16 pairs in 24 levels of a rectangular box, with a repulsion that is offset near the Fermi level

A grain has 24 twofold levels at ε₁, …, ε₂₄ = 0, 1.9, 2.4, 2.7, 5.1, 6, 7.8, 8.5, 9.4, 10.9, 11.1, 11.8, 12.8, 13.8, 14.5, 16.4, 17.9, 19.6, 20.4, 20.4, 20.4, 21.5, 22.8, 23. With b_i† creating a pair in level i and n_i = b_i†b_i = 0 or 1, H = Σ 2ε_i n_i − Σ G_ij b_i†b_j, where G_ij = 0.3 if both i and j lie in 14…19, and −0.3 otherwise. Bound the lowest energy E of 32 electrons that are all paired (735,471 states).

Bounds are rounded outwards (lower ones down, upper ones up). Gaps come from the printed numbers.

The best single filling of 16 levels gives E ≤ 270.2 + 3 = 273.2. Second-order perturbation theory lowers that by 0.3²/3 + 0.3²/6.4 + 0.3²/6.8 + 0.3²/8 + … (128 terms) ≈ 0.597, to 272.603, an uncertified estimate. ⟨H⟩ is linear in the positive matrix P_ij = ⟨b_i†b_j⟩ of trace 16, and a single pair's energies are ≥ 0.20, 3.96, 4.97, 5.74, 10.41, …, so E ≥ 16·0.20 = 3.20. Yang's cap of 16·9/24 = 6 on P's eigenvalues gives E ≥ 6·0.20 + 6·3.96 + 4·4.97 ≥ 44.84.

Projected BCS gives E ≤ 272.874, a gain of 0.326 on the single filling, and gaps are shares of that. Minimizing ⟨H⟩ under more and more conditions that every state obeys (⪰ 0 marks a Gram matrix) gives lower bounds:
(1) P ⪰ 0, ⟨n_i⟩ ≤ 1 and Σ⟨n_i⟩ = 16 (300 moments, 0.1 s): E ≥ 263.145, gap 2984%. This optimum has |P(14,15)| = 1.00, above √((1 − ⟨n₁₄⟩)(1 − ⟨n₁₅⟩)) = √((1 − 1.00)(1 − 1.00)), which (2) forbids.
(2) Holes, ⟨b_i b_j†⟩ ⪰ 0 (300 moments, 0.1 s): E ≥ 272.582, gap 90%.
(3) Positive density matrices for all 276 sets of two levels (576 moments, 1 s): E ≥ 272.582, no gain to these digits.
(4) ⟨n_i n_j⟩ ⪰ 0 and Σ_j ⟨n_i n_j⟩ = 16⟨n_i⟩ (576 moments, 1 s): E ≥ 272.582, no gain to these digits.
(5) The 48 matrices ⟨m b_i†b_j + (1 − m) b_j b_i†⟩ ⪰ 0, with m = n_k or 1 − n_k and i, j ≠ k (576 moments, 2 s): E ≥ 272.582, no gain to these digits.
At (5), dropping (2) gives 272.567, (3) gives 272.582 and (4) gives 272.582.

Some of the moments at some of these optima (uncertified), beside the trial states':
optimum | (1) | (2) | (4) | projected BCS
⟨n₁⟩ | 1.00 | 1.00 | 1.00 | 1.00
⟨n₁₃⟩ | 1.00 | 1.00 | 1.00 | 1.00
⟨n₁₄⟩ | 1.00 | 0.99 | 0.99 | 0.99
⟨n₁₅⟩ | 1.00 | 0.99 | 0.99 | 0.99
⟨n₁₆⟩ | 0.74 | 0.96 | 0.96 | 0.97
⟨n₁₇⟩ | 0.16 | 0.04 | 0.04 | 0.03
⟨n₁₈⟩ | 0.06 | 0.01 | 0.01 | 0.01
⟨n₁₉⟩ | 0.04 | 0.01 | 0.01 | 0.01
⟨n₂₀⟩ | 0.00 | 0.004 | 0.004 | 0.0003
⟨n₂₄⟩ | 0.00 | 0.002 | 0.002 | 0.0001
P(16,1) | −0.25 | −0.002 | −0.002 | −0.002
P(16,15) | 0.86 | 0.02 | 0.02 | 0.02
P(16,17) | 0.34 | 0.16 | 0.16 | 0.13
P(16,18) | 0.21 | 0.08 | 0.08 | 0.08
P(16,24) | 0.00 | −0.02 | −0.02 | −0.01
P's top eigenvalue | 4.06 | 1.08 | 1.08 | 1.07

So E is 272.582 to 272.874, with the lower bound from step (2), whose own certificate isn't printed. Other sectors are bounded by separate runs of step (5) and of the trial states. With levels 16 and 17 blocked by single electrons (energy 16.4 + 17.9) and 15 pairs in the rest, the total is 274.640 to 274.729. Breaking that pair changes the energy by 1.766 to 2.147, against 1.5 without interaction. With levels 15 and 17 blocked by single electrons (energy 14.5 + 17.9) and 15 pairs in the rest, the total is 276.515 to 276.627. Breaking that pair changes the energy by 3.641 to 4.045, against 3.4 without interaction.